A one-dimensional cluster A₄B with contact forces

The real line holds four bosons A of mass 4 and one particle B of mass 1. H = Σpᵢ²/2mᵢ + Σgᵢⱼδ(xᵢ − xⱼ) over ten pairs (ħ = 1), where g(AA) = −3 and g(AB) = −1. Is A₄B stable, and where is the bottom E of its spectrum?

Decimal bounds, including those on the margin of stability, are rounded outwards (lower ones down, upper ones up). Percentages come from the printed bounds.

A pair of reduced mass μ has the cusp exp(−κ|x|), with κ = −μg: κ(AA) = 3 × 2 = 6 and κ(AB) = 1 × 4/5 = 4/5. So A₂ is bound at −½ × 6 × 3 = −9 and AB is bound at −½ × 4/5 × 1 = −2/5.

Hall–Post: the internal kinetic energy is the sum of the pairs' relative ones with weights (mᵢ + mⱼ)/17, and each weight divides that pair's energy. That gives E ≥ −6 × 9/(8/17) − 4 × (2/5)/(5/17) = −12019/100 = −120.1900.

Barta: E is at least the least Hψ/ψ of any positive ψ. The product ψ of the ten cusps cancels every δ, and decays in each gap at the rate a = Σκ of the pairs spanning it. With vᵢ = −∂ᵢ ln ψ/mᵢ, the three orderings up to reflection have
ordering | a | v | Hψ/ψ = −Σ½mv² | probability
AAAAB | 94/5, 128/5, 102/5, 16/5 | −47/10, −17/10, 13/10, 43/10, 16/5 | −2209/50 − 289/50 − 169/50 − 1849/50 − 128/25 = −2386/25 | 752/931
AAABA | 94/5, 128/5, 102/5, 94/5 | −47/10, −17/10, 13/10, 8/5, 47/10 | −2209/50 − 289/50 − 169/50 − 32/25 − 2209/50 = −494/5 | 128/931
AABAA | 94/5, 128/5, 128/5, 94/5 | −47/10, −17/10, 0, 17/10, 47/10 | −2209/50 − 289/50 − 289/50 − 2209/50 = −2498/25 | 51/931
The least value, in AABAA, proves E ≥ −2498/25 = −99.9200. The probabilities go as 1/Πa, halved for AABAA with no separate mirror image, and averaging gives E ≤ −9134/95 ≤ −96.1473.

The v need not be a gradient. Squaring ∂ᵢ + mᵢvᵢ proves E ≥ −max Σ½mv² whenever the separation speeds of two neighbours, before and after their exchange, add up to at least −2g: 6 for AA and 2 for AB. The optimum rounds to this, with v reversed and negated in mirror images.
ordering | v | Σ½mv²
AAAAB | −4.71, −1.71, 1.29, 4.29, 3.41 | 96.16685
AAABA | −4.67, −1.67, 1.33, 1.7, 4.58 | 96.1312
AABAA | −4.63, −1.63, 0, 1.63, 4.63 | 96.3752
In AAAAB, for instance, AA has 2 × 3 = 6 and AB has −0.88 + 2.88 = 2 with AAABA. Hence E ≥ −96.3752.

For an upper bound, let the rate in a gap depend freely on the two groups that it separates: a = 18.8 for A–A₃B, 3.4 for B–A₄, 25.6 for A₂–A₂B and 20.5 for AB–A₃.
ordering | probability | v | Σ½mv² | contacts Σga
AAAAB | 0.7979 | −4.7, −1.7, 1.275, 4.275, 3.4 | 95.54 | −56.4 − 76.8 − 61.5 − 3.4 = −198.1
AAABA | 0.1443 | −4.7, −1.7, 1.275, 1.7, 4.7 | 98.84 | −56.4 − 76.8 − 20.5 − 18.8 = −172.5
AABAA | 0.0578 | −4.7, −1.7, 0, 1.7, 4.7 | 99.92 | −56.4 − 25.6 − 25.6 − 56.4 = −164
The unrounded entries give E ≤ −96.1648, and sums of 3, 8 and 24 such functions, with identical particles told apart and then symmetrized, give −96.1660, −96.1667 and −96.1677 (5.1 s).

Against E ≤ −96.1677, relative gaps are 25% for Hall–Post, 3.9% for Barta and 0.0064% for the unrounded v, whose bound is −96.1739 (10 ms). Uncertified, the optimum's multipliers (and the trial state) give probability 0.793 (0.797) to AAAAB, 0.148 (0.145) to AAABA and 0.059 (0.058) to AABAA, while ⟨δ⟩ is 10.06 (10.06) for AA and 2.83 (2.83) for AB.

The same bound on the fragments gives thresholds of −90 for B + A₄, at least −39.4872 for A + A₃B, −182/5 for AB + A₃ and at least −19.5626 for A₂ + A₂B. So A₄B is stable, by at least 6.1677 and at most 6.1739, against B + A₄.